Is there a gap in a qubit chain with the move 001 ↔ 010?

Each site of an infinite chain has the states |0⟩, |1⟩, and H = Σhᵢ, where hᵢ acts on 3 consecutive sites as P₁ + P₂, with orthogonal projectors on
P₁: |001⟩ − 2|010⟩
P₂: the span of |011⟩, |100⟩, |111⟩
Bound Δ, the infimum of the positive spectrum over all finite defects and domain walls between zero-energy states.

All bounds are rounded outwards (lower ones down, upper ones up). The percentage width comes from the printed bounds, as does the percentage after “at least”, which is rounded down.

The moves conserve the count N(1). Up to period 3, the repeating pattern on which no term acts is 0.

Upper bounds. H maps a finite defect in such patterns only to other shapes and positions of it, and any positive level among these is at least Δ (z is the Bloch phase per step, tried at ±1). A search of hundreds of defects for low levels gave this example:
- …000 1 000… only hops, in steps of 1. On it 5H = 10 − 2z − 2z⁻¹. At z = 1 this is 6/5.

On 4 sites, h₁+h₂ splits the strings on which it acts into connected classes:
0001 0010 0100: [[1,−2,0], [−2,5,−2], [0,−2,9]]/5, characteristic polynomial (x − 1)(25x² − 50x + 1), eigenvalues (5 − 2√6)/5, 1, (5 + 2√6)/5
0011 0101 (and 1 more with this spectrum): [[6,−2], [−2,4]]/5, characteristic polynomial 5x² − 10x + 4, eigenvalues (5 − √5)/5, (5 + √5)/5
0110 (and 4 more with this spectrum): 1
0111 (and 1 more with this spectrum): 2

On 5 sites, h₁+h₂+h₃ has these classes:
00001 00010 00100 01000: [[1,−2,0,0], [−2,5,−2,0], [0,−2,10,−2], [0,0,−2,9]]/5, characteristic polynomial (x − 1)(25x³ − 100x² + 97x − 2), eigenvalues 0.0211, 1, 1.59, 2.39
00011 00101 00110 01001 01010: [[6,−2,0,0,0], [−2,5,0,−2,0], [0,0,6,0,−2], [0,−2,0,10,−2], [0,0,−2,−2,8]]/5, characteristic polynomial 625x⁵ − 4375x⁴ + 11650x³ − 14700x² + 8744x − 1952, eigenvalues 0.599, 0.918, 1.41, 1.70, …
00111 01011: [[11,−2], [−2,9]]/5, characteristic polynomial 5x² − 20x + 19, eigenvalues (10 − √5)/5, (10 + √5)/5
01100 (and 4 more with this spectrum): 2
01101 (and 5 more with this spectrum): 1
01111 (and 1 more with this spectrum): 3
10001 10010 10100: [[6,−2,0], [−2,10,−2], [0,−2,9]]/5, eigenvalues 1, 8/5, 12/5
10011 10101: [[11,−2], [−2,4]]/5, characteristic polynomial 5x² − 15x + 8, eigenvalues (15 − √65)/10, (15 + √65)/10
11001 11010: [[6,−2], [−2,4]]/5, characteristic polynomial 5x² − 10x + 4, eigenvalues (5 − √5)/5, (5 + √5)/5

A short certificate, checked exactly, is M = 0.88{h₁,h₂} + 0.12{h₂,h₃} + {h₁,h₃} + ΣᵢΣ_P aᵢ(P) Pᵢ ≥ 0, where h = ΣP:
projector | a₁, a₂, a₃ | 1 − Σa
P₁ | −0.6, 0.35, 0.36 | 0.89
P₂ | 0.03, 0.01, 0.07 | 0.89
The anticommutators have total weight 1 at each distance up to 2, as in H², and farther terms commute and have products ≥ 0. So the translates of M add up to at most H² − 0.89H, and Δ ≥ 0.89.

Lower bounds. Let εₘ be the least nonzero level of m consecutive terms with open ends. Terms more than 2 apart commute, so their products are ≥ 0, and ‖h‖ ≤ 1. Squaring the block and adding its translates, as Knabe did, then gives Δ ≥ (mεₘ − 2²)/(m − 2), which no length below makes positive. More flexibly, a semidefinite program makes Σᵢⱼhᵢhⱼ/(m − |i − j|) − γΣhᵢ/m + Y⊗1 − 1⊗Y ≥ 0 on the block, where Y acts on the excited states of m − 1 terms, within each class of strings that they connect. Over all translates Y cancels and only distant products are missing, so H² ≥ γH and Δ ≥ γ.
m | largest matrix | εₘ ≥ | in the class of | unknowns in Y | γ | seconds
3 | 5 | 0.0210 | 00001 | 19 | 0.999 | 0.09
4 | 9 | 0.0211 | 000001 | 53 | 1.19999 | 0.1
5 | 14 | 0.0211 | 0000001 | – | not run | 0.03
6 | 28 | 0.0211 | 00000001 | – | not run | 0.05
7 | 48 | 0.0211 | 000000001 | – | not run | 0.09
8 | 90 | 0.0211 | 0000000001 | – | not run | 0.1
9 | 165 | 0.0211 | 00000000001 | – | not run | 0.3

What mattered at m = 4. Each version of that inequality is limited by a worst block state (uncertified), whose products at distance 0, 1, … add up to about the best γ, in units of its energy. With Y = 0 it has <1, 2, 55, 43% of its energy on successive terms, whereas Y forces equal shares.
version | % of its energy in the leading parts of h | products by distance | γ
Y = 0 | P₁: 64, P₂: 36 | 1.000, −1.388, 0.133, ≈0 | none
no products beyond distance 2 | P₂: 100 | 1.000, ≈0, ≈0 | 0.999
full | P₂: 83, P₁: 17 | 1.000, 0.533, −0.333, ≈0 | 1.19999

So 1.19999 ≤ Δ ≤ 6/5, a width of under 0.001% of the upper bound. The level ε₉ ≤ 0.0212, with ≈0, ≈0, ≈0, ≈0, ≈0, <1, 2, 54, 44% of its energy on successive terms, lies at least 98% below Δ: the ends put it inside the bulk gap.